How a Zeeman field on C3 polarizes the rest of CH₂CHCHNH

C₃H₅N is the planar all-trans zigzag CH₂–CH–CH–NH, numbered 1 to 4 in that order. Its chain bonds lie in the yz plane at ±30° to +y, with the even atoms towards +z, and all its angles are 120°, with the zigzag continued by the H on N4. It has C1–C2 = 1.34, C2–C3 = 1.46, C3–N4 = 1.27, C–H = 1.09 and N–H = 1.01 Å. Ĥ is the Coulomb Hamiltonian of 4 π electrons (26 more are frozen) in 4 orbitals: π₁² π₂² of Hartree–Fock (RHF) in cc-pVDZ, and the 2 virtual π combinations closest to the STO-3G space. Its rounded integrals define a finite-basis problem, not the continuum one. Energies are in Eh, with totals counted from E(RHF) = −170.933 Eh. The Fock levels are π₁ −0.478 (38% on C3), π₂ −0.357 (40% on C1), π₃ 0.201 (33% on C1) and π₄ 0.374 (35% on C2). Percentages are uncertified weights of orbitals on atoms and, below, of vectors in excitations i → a of the RHF determinant (only the largest are listed).

ψ is the lowest of 20 ¹A′ states (in Cs), with energy E₀. Let O_b be the π spin S_z on atom b, in Löwdin-orthogonalized projections of the valence STO-3G functions. Adding −εO_a to Ĥ, where a is C3, changes ⟨O_b⟩ by εR_b to first order. Bound R_b, first when b is N4. Bounds are rounded outwards. Widths are taken from the printed bounds; other table entries, intermediate steps and diagnostics use unrounded values.

As an exception, the self-response's ratio to the uncoupled one comes from the printed numbers. Its range is rounded outwards.

R_b = 2⟨f|K⁻¹|g⟩, where K = Ĥ − E₀, and f and g are O_aψ and O_bψ, both triplets. An untimed diagonalization, then verified, supplies ψ and the gap in K ⪰ Δ for each symmetry in which f has a part:
symmetry | states | lowest state | Δ | f consists of | ‖f‖ | ‖g‖ | ⟨f, g⟩
³A′ | 15 | 81% π₂ → π₃ | 0.186 | 45% π₁ → π₄ and 35% π₁ → π₃ | 0.4056 | 0.4114 | −0.1558

For any x and y, with residuals r = f − Kx and s = g − Ky, J = ⟨f, y⟩ + ⟨x, s⟩ is off by ⟨r|K⁻¹|s⟩. As ‖2K⁻¹ − 1/Δ‖ ≤ 1/Δ, R_b lies in 2J + (⟨r, s⟩ ± ‖r‖‖s‖)/Δ (Barnsley–Robinson). With x = y = 0 this is (−0.1558 ± 0.4056×0.4114)/0.186 ≈ [−1.74, 0.06]. Taking x = f/ω, with f's mean excitation energy ω = 0.283, and y likewise, gives −1.3111 + (−0.01346 ± 0.1775×0.09997)/0.186 ≈ [−1.48, −1.28]. Later rows make J stationary in larger spaces: the span of O_cψ over all atoms c, or excitations of the determinant. Widths are relative to the uncertified R_b = −1.38.
x and y | dimension | ms | 2J | centre shift | ± | R_b | relative width | R_a
x = y = 0 | 0 | 0.4 | 0 | −0.838 | 0.897 | [−1.74, 0.06] | 130% | [0.00, 1.77]
x ∝ f, y ∝ g | 1 | 0.4 | −1.311 | −0.072 | 0.095 | [−1.48, −1.28] | 14% | [1.16, 1.51]
span of all O_cψ | 3 | 0.7 | −1.3715 | −0.0126 | 0.0158 | [−1.400, −1.368] | 2.3% | [1.306, 1.342]
singles | 4 | 0.5 | −1.184 | −0.457 | 0.475 | [−2.12, −1.16] | 70% | [1.12, 2.02]
up to doubles | 11 | 0.4 | −1.2 | −0.448 | 0.448 | [−2.10, −1.19] | 66% | [1.14, 2.00]

The 3 vectors made from the correlated ψ give an interval 28 times narrower than the 11 excitations of the determinant.

For all atoms, beside the uncertified sum over uncoupled RHF orbitals:
b | bonds from C3 | ⟨f, g⟩ | uncoupled | x ∝ f, y ∝ g | span of all O_cψ | first of all the trial spaces to fix the sign
C3 | 0 | 0.1645 | 0.327 | [1.16, 1.51] | [1.306, 1.342] | x ∝ f, y ∝ g
C2 | 1 | −0.0181 | −0.017 | [−0.36, 0.00] | [−0.182, −0.156] | span of all O_cψ
N4 | 1 | −0.1558 | −0.312 | [−1.48, −1.28] | [−1.400, −1.368] | x ∝ f, y ∝ g
C1 | 2 | 0.0094 | 0.001 | [0.12, 0.32] | [0.215, 0.243] | x ∝ f, y ∝ g

The signs provably alternate with the number of bonds. By the best bounds on R_a, the self-response is 3.99 to 4.11 times the uncoupled one.